Bounds on the magnetization curve of the spin-1 Heisenberg antiferromagnet on the bilayer square lattice, J = (1, 1/2)

Spins 1 sit on the infinite bilayer square lattice. Its 2D cell has two sites (A1, A2), and A1(1,0) is A1 shifted by (1,0) cells. Each cell's five bonds form two symmetry classes:
class 1, J₁ = 1: A1–A1(1,0), A1–A1(0,1), A2–A2(1,0), A2–A2(0,1) (in a layer, making separate nets)
class 2, J₂ = 1/2: A1–A2 (rungs, making dimers)
H = Σ J Sᵢ·Sⱼ − h Σ Sᶻᵢ counts each bond once, with ħ = 1. Bound the ground-state energy per site e at every h ≥ 0, and the field h* at which all spins become polarized.

Decimal bounds and ranges are rounded outwards (lower ends down, upper ends up). Gaps come from the rounded bounds.

Let c₁, c₂ be the mean of ⟨S·S⟩ over each class, and m that of ⟨Sᶻ⟩. Then e = 2c₁ + (1/4)c₂ − hm. A piece with total spin T has Tᶻ ≤ T, so any rising line under its levels, plotted against T, is an operator inequality in Tᶻ. Averaged over the piece's symmetry copies, it holds for these means in any state. S₁, S₂, … are a piece's spins as listed, and a sum of spins shares its letter with its quantum number.

The bond A1–A1(1,0) has levels −2, −1, 1 at T = 0, 1, 2, so c₁ ≥ max[−2, 2m − 2, 4m − 3].
The bond A1–A2 likewise gives c₂ ≥ max[−2, 2m − 2, 4m − 3].
(a) On the square {A1, A1(1,1), A1(1,0), A1(0,1)} (opposite corners first), K = S₁+S₂, L = S₃+S₄ and T = K+L give K·L = (1/2)T(T+1) − (1/2)L(L+1) − (1/2)K(K+1). Its lowest level for each T is −6, −5, −3, 0, 4 at T = 0, 1, 2, 3, 4, and Tᶻ averages to 4m. So
  4c₁ ≥ max[−6, 4m − 6, 8m − 7, 12m − 9, 16m − 12].
(b) On the five-arm star {A1, A2, A1(1,0), A1(−1,0), A1(0,1), A1(0,−1)}, K = S₂+…+S₆ and T = S₁+K give S₁·K = (1/2)T(T+1) − (1/2)K(K+1) − 1. Its lowest level for each T is −2, −3, −4, −5, −6, −1, 5 at T = 0, 1, 2, 3, 4, 5, 6, and Tᶻ averages to 6m. So
  4c₁ + c₂ ≥ max[−6, 30m − 26, 36m − 31].

Minimizing e under these, with c₁ ≤ 1, c₂ ≤ 1 and |m| ≤ 1, gives a broken line:
h | optimal c₁, c₂ | optimal m | e ≥
0 to 1 | −3/2, 0 | 0 | −3
1 to 2 | −5/4, −1 | 1/4 | −11/4 − (1/4)h
2 to 9/2 | −23/20, −7/5 | 3/10 | −53/20 − (3/10)h
9/2 to 7 | −3/4, −1 | 1/2 | −7/4 − (1/2)h
7 to 9 | 0, 0 | 3/4 | −(3/4)h
above 9 | 1, 1 | 1 | 9/4 − h
As e is concave in h, and its slope is at least −1, only the corners need proof, each by a positive combination of the inequalities. For example:
  h = 0: e = c₁ + (1/4)(4c₁ + c₂) ≥ −3/2 − 3/2 = −3
  h = 9/2: e = (1/4)(c₂ − 2m) + 2(c₁ − 2m) ≥ −1/2 − 7/2 = −4
  h = 9: e = 2(c₁ − 4m) + (1/4)(c₂ − 4m) ≥ −6 − 3/4 = −27/4

Trial states give upper bounds. In the cone state the spins have azimuth 0° at A1, 180° at A2, advancing by 180° and 180° per cell along the axes, and one polar angle θ. So e ≤ −(9/4) sin²θ + (9/4) cos²θ − h cos θ, which is least at cos θ = (1/9)h, up to 1.
State 1 has all spins up: c₁ = 1, c₂ = 1 and m = 1, so e ≤ 9/4 − h.

The pieces are added one at a time below. Gaps are relative to 2.250, the size of the trial energy at h = 0. The last column is what the inequalities allow once e is at most the trial energy, before that is rounded.
h | e ≥ from bonds | with (a) | with (b) | e ≤ | gap | m over its saturated value
0 | −4.500 | −3.500 | −3.000 | −2.250 (cone) | 33% | ≤ 0.39
2 | −4.500 | −3.500 | −3.250 | −2.472 (cone) | 35% | ≤ 0.56
4 | −4.500 | −3.875 | −3.850 | −3.138 (cone) | 32% | 0.04 to 0.71
6 | −5.250 | −4.750 | −4.750 | −4.250 (cone) | 22% | 0.25 to 0.84
8 | −6.250 | −6.000 | −6.000 | −5.805 (cone) | 8.7% | 0.55 to 0.95

Above h = 9 the lower bound equals the polarized state's energy, so h* ≤ 9. The cone is lower than that state up to h = 9. So h* = 9 exactly.